The best shape of cluster for the t–J model on the chain of face-sharing octahedra at n = 4/9

Spin-½ electrons move on an infinite one-dimensional lattice with sites A, B and C in each cell, and the operators c are projected so that no site is doubly occupied. Each cell's bonds, with the far end's cell offset in brackets, are of two types:
  α (in triangles): A–B, A–C, B–C, with t = 1, J = 0.5
  β (between triangles): A–B(1), A–C(1), B–A(1), B–C(1), C–A(1), C–B(1), with t = 0.25, J = 0.03
Each site has six bonds.

  H = Σ_bonds [−t T_ij + J(S_i·S_j − (1/4) n_i n_j)],

with T_ij = Σ_σ (c†_iσ c_jσ + h.c.), n_i = n_i↑ + n_i↓ and S_i the spin at i. There are n = 4/9 electrons per site, or 4/3 per cell, and e is the ground-state energy per site.

Which of these clusters of seven sites gives the highest lower bound on e? Sites are named by position, so B1 is site B of cell 1.
  (a) A0 B0 A1 B2 A3 B4 A5
  (b) A0 B1 A2 C2 A3 B4 A5
  (c) A0 B0 A1 B1 A2 B3 A4
  (d) A0 A1 B1 B2 C2 B3 A4
  (e) A0 B0 A1 B1 A2 C2 A3
  (f) A0 B0 C0 A1 A2 B2 C2
  (g) A0 B0 A1 C1 A2 B2 C3
  (h) A0 B0 A1 B1 C1 A2 B2
  (i) A0 B0 C0 A1 B1 C1 A2

Bounds are rounded outwards (lower ones down, upper ones up). Gaps come from the printed numbers.

Averaging a ground state over the lattice's symmetries keeps its energy and gives equivalent terms equal means. All sites are equivalent. So if a cluster operator h has the same total coefficient, for each type of term, as one cell of H − μ Σ n_i, then 3e − (4/3)μ = ⟨h⟩, which is at least the lowest level λ of h over all sectors of particle number and Sᶻ. Each bound has its own best μ, and a cluster's means refer to a mixture of the lowest states of h with the right density. A cell has three α bonds and six β bonds, so with the sites numbered as listed, equal weights are:
cluster | bonds | shape | weight of a bond (α, β) | of a site
(a) | α 12, β 23 34 45 56 67 | path | 3, 6/5 | 3/7
(b) | α 34, β 12 23 24 45 56 67 | triangle, four dangling sites | 3, 1 | 3/7
(c) | α 12 34, β 14 23 45 56 67 | 4-ring, three dangling sites | 3/2, 6/5 | 3/7
(d) | α 23 45, β 13 24 25 35 56 67 | two triangles, three dangling sites | 3/2, 1 | 3/7
(e) | α 12 34 56, β 14 23 36 45 46 67 | two triangles, 4-ring, one dangling site | 1, 1 | 3/7
(f) | α 12 13 23 56 57 67, β 24 34 46 47 | four triangles | 1/2, 3/2 | 3/7
(g) | α 12 34 56, β 14 23 24 36 45 46 57 67 | five triangles | 1, 3/4 | 3/7
(h) | α 12 34 35 45 67, β 14 15 23 25 37 46 56 57 | seven triangles | 3/5, 3/4 | 3/7
(i) | α 12 13 23 45 46 56, β 15 16 24 26 34 35 57 67 | nine triangles | 1/2, 3/4 | 3/7

Upper bounds come from trial states. Uncorrelated sites, filled at random, have energy −56/2025. A Fermi sea with one fixed spin direction on each site (a net spin of 0.22 per site) gives e ≤ −0.6086. Matrix-product states of bond dimension 16, 40 and 100 give e ≤ −0.8253, −0.8284 and −0.8291. A gap is the distance from a lower bound to −0.8291, relative to the energy −56/2025 + 0.8291 ≈ 0.8014 gained over the uncorrelated sites.

Each bound is at its best μ. N lists the particle numbers in one optimal mixture, with uncertified probabilities.
cluster | equal weights | optimized weights | gap | N | seconds
(a) | −1.2832 | −1.1176 | 36% | 2 (0.05), 3 (0.79), 4 (0.16) | 0.9
(b) | −1.2302 | −1.0853 | 32% | 2 (0.20), 3 (0.49), 4 (0.31) | 0.8
(c) | −1.1838 | −1.0493 | 27% | 2 (0.169), 3 (0.556), 4 (0.270), others (0.005) | 1
(d) | −1.1449 | −1.0367 | 26% | 2 (0.16), 3 (0.57), 4 (0.27) | 1
(e) | −1.0867 | −1.0187 | 24% | 2 (0.08), 3 (0.73), 4 (0.19) | 1
(f) | −0.9664 | −0.9611 | 16% | 3 (0.89), 4 (0.11) | 0.3
(g) | −1.0836 | −1.0178 | 24% | 2 (0.11), 3 (0.67), 4 (0.22) | 1
(h) | −0.9354 | −0.9000 | 8.8% | 2 (0.043), 3 (0.803), 4 (0.154) | 0.6
(i) | −0.8813 | −0.8609 | 4.0% | 2 (0.01), 3 (0.87), 4 (0.12) | 0.7

Cluster (i) is best either way. Reweighting helps (a) most, by 0.1656.

The weights of (a), at μ = −0.85, round to
  h = −3 T_12 − 1.46 T_23 − 0.02 T_34 − 0.01 T_45 − 0.01 T_56 + 1.5 S_1·S_2 − 0.14 S_2·S_3 + 0.19 S_3·S_4 + 0.1 S_4·S_5 + 0.02 S_5·S_6 + 0.01 S_6·S_7 − 0.375 n_1 n_2 − 0.14 n_2 n_3 + 0.05 n_3 n_4 + 0.04 n_4 n_5 + 0.005 n_5 n_6 + 1.09 n_1 + 1.54 n_2 − 0.12 n_3 + 0.04 n_4.
With 0, 1, 2, … electrons the lowest levels are about 0.00, −2.209, −2.221, −2.224, −2.225, −2.218, −2.195, 0.83. The proved minimum gives e ≥ [−2.2253 − 0.85 × 4/3]/3 ≥ −1.1196. A separate certificate, not shown, has less rounded coefficients, and its own minimum over all particle numbers gives −1.1176.

The weights of (h), at μ = −0.5, round to
  h = −0.02(T_12 + T_67)/2 − 0.8 T_34 − 2.18(T_35 + T_45)/2 + 0.04(T_14 + T_23 + T_37 + T_46)/4 − 1.54(T_15 + T_25 + T_56 + T_57)/4 − 0.03(S_1·S_2 + S_6·S_7)/2 + 0.04 S_3·S_4 + 1.49(S_3·S_5 + S_4·S_5)/2 − 0.47(S_1·S_4 + S_2·S_3 + S_3·S_7 + S_4·S_6)/4 + 0.65(S_1·S_5 + S_2·S_5 + S_5·S_6 + S_5·S_7)/4 − 0.04(n_1 n_2 + n_6 n_7)/2 − 0.73 n_3 n_4 + 0.395(n_3 n_5 + n_4 n_5)/2 − 0.07(n_1 n_4 + n_2 n_3 + n_3 n_7 + n_4 n_6)/4 + 0.025(n_1 n_5 + n_2 n_5 + n_5 n_6 + n_5 n_7)/4 − 0.14(n_1 + n_2 + n_6 + n_7)/4 + 0.95(n_3 + n_4)/2 + 0.69 n_5.
The levels are about 0.00, −1.58, −2.033, −2.034, −2.032, −2.017, −1.79, 0.15. The proved minimum gives e ≥ [−2.0336 − 0.5 × 4/3]/3 ≥ −0.9001. A separate certificate with less rounded coefficients gives −0.9000.

For (i), at μ = −0.14, h is the sum over rows of the coefficient times the average of the operators.
operators | equal share | mean at equal shares (uncertified) | optimized coefficient, rounded
T_ij on α bonds, total −3:
  T_12, T_13 | 1/3 | 0.66 | −0.55
  T_23 | 1/6 | 0.65 | −0.56
  T_45, T_46 | 1/3 | 0.64 | −1.61
  T_56 | 1/6 | 0.63 | −0.28
T_ij on β bonds, total −1.5:
  T_15, T_16 | 1/4 | 0.24 | −0.49
  T_24, T_34 | 1/4 | 0.28 | −0.48
  T_26, T_35 | 1/4 | 0.23 | −0.48
  T_57, T_67 | 1/4 | 0.51 | −0.05
S_i·S_j on α bonds, total 1.5:
  S_1·S_2, S_1·S_3 | 1/3 | −0.10 | −0.51
  S_2·S_3 | 1/6 | −0.11 | 0.47
  S_4·S_5, S_4·S_6 | 1/3 | −0.11 | 1.59
  S_5·S_6 | 1/6 | −0.12 | −0.05
n_i n_j on α bonds, total −0.375:
  n_1 n_2, n_1 n_3 | 1/3 | 0.14 | 0.05
  n_2 n_3 | 1/6 | 0.14 | 0
  n_4 n_5, n_4 n_6 | 1/3 | 0.15 | −0.53
  n_5 n_6 | 1/6 | 0.17 | 0.105
S_i·S_j on β bonds, total 0.18:
  S_1·S_5, S_1·S_6 | 1/4 | −0.003 | 0.05
  S_2·S_4, S_3·S_4 | 1/4 | −0.01 | 0.04
  S_2·S_6, S_3·S_5 | 1/4 | −0.002 | 0.11
  S_5·S_7, S_6·S_7 | 1/4 | −0.04 | −0.02
n_i n_j on β bonds, total −0.045:
  n_1 n_5, n_1 n_6 | 1/4 | 0.21 | 0.02
  n_2 n_4, n_3 n_4 | 1/4 | 0.19 | 0.12
  n_2 n_6, n_3 n_5 | 1/4 | 0.21 | 0.015
  n_5 n_7, n_6 n_7 | 1/4 | 0.08 | −0.2
n_i, total 0.42:
  n_1 | 1/7 | 0.47 | −0.41
  n_2, n_3 | 2/7 | 0.47 | −0.28
  n_4 | 1/7 | 0.46 | 0.62
  n_5, n_6 | 2/7 | 0.48 | 0.4
  n_7 | 1/7 | 0.28 | 0.09
The levels are about 0.00, −1.43, −2.396, −2.396, −2.395, −2.368, −2.08, −1.19. The proved minimum gives e ≥ [−2.3963 − 0.14 × 4/3]/3 ≥ −0.8610. A separate certificate with less rounded coefficients gives −0.8609. Equal weights let ⟨T_57⟩ exceed ⟨T_26⟩ by 0.28, and the optimum brings both to about 0.32.

The gap 0.0318 of (i) splits among the terms of H by the difference of their uncertified means:
term | coefficient per site | mean in the bound | in the best trial state | part of the gap
T_ij on α bonds | −1 | 0.6317 | 0.6337 | −0.002
T_ij on β bonds | −0.5 | 0.3245 | 0.2567 | 0.034
Four smaller terms, not listed, make up −0.0001.

Two shapes can share H, each adding its own λ. Pairing (i) with (a), (b), (c), (d), (e), (f), (g) or (h) gains nothing at this precision.

Result: −0.8609 ≤ e ≤ −0.8291, a gap of 4.0%. The lower bound comes from the separate certificate for cluster (i). The best mean-field energy found, −0.6086, is too high by 0.2205 to 0.2523.

With J tripled, the optimized bounds become (a) −1.1740, (b) −1.1439, (c) −1.1275, (d) −1.1121, (e) −1.0954, (f) −1.0927, (g) −1.0938, (h) −1.0379 and (i) −1.0014, so the lead is unchanged.